Ising model on the tetragonal hyperhoneycomb net, with J₁, J₁′, J₂, J₂″ and J₃

The infinite tetragonal hyperhoneycomb net has sites (0,1,−1), (0,0,0), (0,0,2), (1,0,3), repeated with periods (2,0,0), (0,2,0) and (1,1,6), with metric R² = 3x² + 3y² + z². Each site has a spin σ = ±1, and H = Σ J σᵢσⱼ, counting each pair once, with couplings labelled by symmetry class.

class | R² | example | pairs per site
1 | 4 | (0,1,−1) to (0,0,0), Δz = ±1 | 1
1′ | 4 | (0,0,0) to (0,0,2), Δz = ±2 | 1/2
2 | 12 | (0,0,0) to (1,0,3), Δz = ±3 | 2
2″ | 12 | (0,0,0) to (2,0,0) | 1
3 | 16 | (0,0,0) to (2,0,2), Δz = ±2 | 2

Bound the ground-state energy per site, E₀, for (J₁, J₁′, J₂, J₂″, J₃) = (5, −4, 1, 1, 3), (−3, 3, −1, 1, 1), (4, 3, 1, 1, −1) and (4, 1, 1, 1, 1).

With spatial averages C = ⟨σᵢσⱼ⟩, the energy per site is E = J₁C₁ + (1/2)J₁′C₁′ + 2J₂C₂ + J₂″C₂″ + 2J₃C₃. An inequality that holds in every state of a small cluster can be averaged over all the cluster's symmetry images. That makes it a linear constraint on these moments in any configuration, periodic or not. Below, a, b, c, … are the values on a cluster's sites, in order, and brackets give the classes of their pairs. Each step adds a constraint that the last optimum violates, and minimizes E again. The steps were picked from a wider search, with the final certificate known.

For (5, −4, 1, 1, 3), E = 5C₁ − 2C₁′ + 2C₂ + C₂″ + 6C₃. Term by term, E ≥ −16 at the moments (C₁, C₁′, C₂, C₂″, C₃) = (−1, 1, −1, −1, −1).
On the right triangle a (0,1,−1), b (0,0,0), c (0,2,2) [ab in class 1; ac in 2; bc in 3], ⟨(a+b+c)²⟩ = 3 + 2C₁ + 2C₂ + 2C₃ ≥ 1, as the sum is odd, so L₁ = 1 + C₁ + C₂ + C₃ ≥ 0. It was −2 at the last optimum; now linear programming gives E ≥ −12 at (−1, 1, 1, −1, −1).
On the equilateral triangle a (0,0,0), b (2,0,0), c (1,0,3) [ac, bc in 2; ab in 2″], (a+b−c)² ≥ 1 gives L₂ = 1 − 2C₂ + C₂″ ≥ 0. It was −2; now E ≥ −10 at (−1, 1, 1, 1, −1).
On (0,0,0), (2,0,0), (0,0,2) [ac in 1′; ab in 2″; bc in 3], (b+c−a)² ≥ 1 gives L₃ = 1 − C₁′ − C₂″ + C₃ ≥ 0. It was −2; now E ≥ −9 at (0, 1, 0, −1, −1).
The certificate is E + 9 = 5L₁ + (3/2)L₂ + (1/2)L₃ + (3/2)(1 − C₁′) + (1/2)(1 + C₃), in which no term is negative. From above, a search of periodic cells suggests σ = −1 only where x − y ≡ 0, 3 mod 4 (8-site cell). Per cell 4 of 8, 0 of 4, 8 of 16, 8 of 8 and 16 of 16 pairs are antiparallel, which matches the optimum, so E₀ = −9.
Relative to the ordering energy (a uniformly random configuration’s energy minus this one’s), 9, the gap went 78%, 33%, 11%, 0, and dropping one constraint reopens it to 78% (L₁), 33% (L₂) or 11% (L₃). The simpler choice of σ = −1 only where z ≡ 0 mod 3 (4-site cell) has moments (−1, −1, 1, 1, −1), so the certificate's nonzero term is 1 − C₁′ = 2, and it lies (3/2)·2 = 3 above the lower bound.

For (−3, 3, −1, 1, 1), E = −3C₁ + (3/2)C₁′ − 2C₂ + C₂″ + 2C₃. With L₁ to L₃, E ≥ −15/2 at (1, −1, 1, 1, −1).
On the sites of L₁, (b+c−a)² ≥ 1 gives L₄ = 1 − C₁ − C₂ + C₃ ≥ 0. It was −2; now E ≥ −11/2 at (1, −1, 0, −1, 0).
On (0,1,−1), (0,0,0), (0,0,2) [ab in 1; bc in 1′; ac in 2], (b+c−a)² ≥ 1 gives L₅ = 1 − C₁ + C₁′ − C₂ ≥ 0. It was −1, but (1, −1, −1, −1, −1) still reaches −11/2.
On the sites of L₃, (a+b+c)² ≥ 1 gives L₆ = 1 + C₁′ + C₂″ + C₃ ≥ 0. It was −2; now E ≥ −4 at (1, 0, 0, −1, 0).
The certificate is E + 4 = (5/4)L₄ + (3/4)L₅ + (3/4)L₆ + (1 − C₁) + (1/4)(1 + C₂″). Take σ = −1 only at (0,1,−1), (0,0,0), (0,2,0), (0,0,2), (2,0,2), (1,0,3), (3,0,3), (1,0,5), with periods (1,1,6), (4,0,0), (0,4,0) (16-site cell). Per cell 0 of 16, 4 of 8, 16 of 32, 16 of 16 and 16 of 32 pairs are antiparallel, which matches the optimum, so E₀ = −4.
Relative to the ordering energy, 4, the gap went 88%, 38%, 38%, 0, and dropping one constraint reopens it to 38% (L₄), 21% (L₅) or 38% (L₆). For general couplings the multipliers are (4J₃ − J₁′ − 4J₂)/4 on L₄, (J₁′ − 4J₂ − 4J₃)/4 on L₅, (J₁′ + 4J₂ + 4J₃)/4 on L₆, 2J₂ − J₁ on (1 − C₁) and (4J₂″ − J₁′ − 4J₂ − 4J₃)/4 on (1 + C₂″). Varying J₁′ alone, the proof holds for 0 ≤ J₁′ ≤ 4. Above 4 the structure is beaten by σ = −1 only where 2x + z ≡ 0, 3 mod 4 (4-site cell), with moments (1, −1, −1, 1, −1).

For (4, 3, 1, 1, −1), E = 4C₁ + (3/2)C₁′ + 2C₂ + C₂″ − 2C₃. With L₁ to L₆, E ≥ −21/2 at (−1, −1, −1, −1, 1).
On the sites of L₅, (a+b+c)² ≥ 1 gives L₇ = 1 + C₁ + C₁′ + C₂ ≥ 0. It was −2; now E ≥ −15/2 at (−1, 1, −1, −1, 1).
On the sites of L₂, (a+b+c)² ≥ 1 gives L₈ = 1 + 2C₂ + C₂″ ≥ 0. It was −2; now E ≥ −7 at (−1, 0, 0, −1, 1).
On the sites of L₁, (a+b−c)² ≥ 1 gives L₉ = 1 + C₁ − C₂ − C₃ ≥ 0. It was −1; now E ≥ −11/2 at (−1, 1, −1, 1, 1).
The certificate is E + 11/2 = (3/2)L₇ + L₈ + (3/2)L₉ + (1 + C₁) + (1/2)(1 − C₃). Take σ = −1 only where z ≡ 1 mod 2 (4-site cell). Per cell 4 of 4, 0 of 2, 8 of 8, 0 of 4 and 0 of 8 pairs are antiparallel, which matches the optimum, so E₀ = −11/2.
Relative to the ordering energy, 11/2, the gap went 91%, 36%, 27%, 0, and dropping one constraint reopens it to 55% (L₇), 36% (L₈) or 27% (L₉). For general couplings the multipliers are J₁′/2 on L₇, J₂″ on L₈, (J₁′ − 4J₂ + 4J₂″)/2 on L₉, J₁ − J₁′ + 2J₂ − 2J₂″ on (1 + C₁) and (4J₂ − J₁′ − 4J₂″ − 4J₃)/2 on (1 − C₃). Varying J₂ alone, the proof holds for 3/4 ≤ J₂ ≤ 7/4. Below 3/4 the structure is beaten by σ = −1 only at (2,1,−1), (0,0,0), (0,2,0), (0,0,2), (2,0,2), (1,2,3), (3,2,3), (3,0,5), with periods (1,1,6), (4,0,0), (0,4,0) (16-site cell), with moments (−1, 0, 0, −1, 0).

For (4, 1, 1, 1, 1), E = 4C₁ + (1/2)C₁′ + 2C₂ + C₂″ + 2C₃. With L₁ to L₉, E ≥ −5 at (−1, 0, 0, −1, 0).
The certificate is E + 5 = 2L₁ + (1/4)L₂ + (1/2)L₇ + (3/2)(1 + C₁) + (3/4)(1 + C₂″). Take σ = −1 only at (2,1,−1), (0,0,0), (0,2,0), (0,0,2), (2,0,2), (1,2,3), (3,2,3), (3,0,5), with periods (1,1,6), (4,0,0), (0,4,0) (16-site cell). Per cell 16 of 16, 4 of 8, 16 of 32, 16 of 16 and 16 of 32 pairs are antiparallel, which matches the optimum, so E₀ = −5.
Relative to the ordering energy, 5, dropping one constraint reopens the gap to 37% (L₁). Dropping just L₂ or L₇ costs nothing. As C₃ = L₁ + (1/2)L₂ − (1 + C₁) − (1/2)(1 + C₂″), any configuration within ε of E₀ has −(2/3)ε ≤ C₃ ≤ 2ε.

The searches whose results were kept took 0.8 s.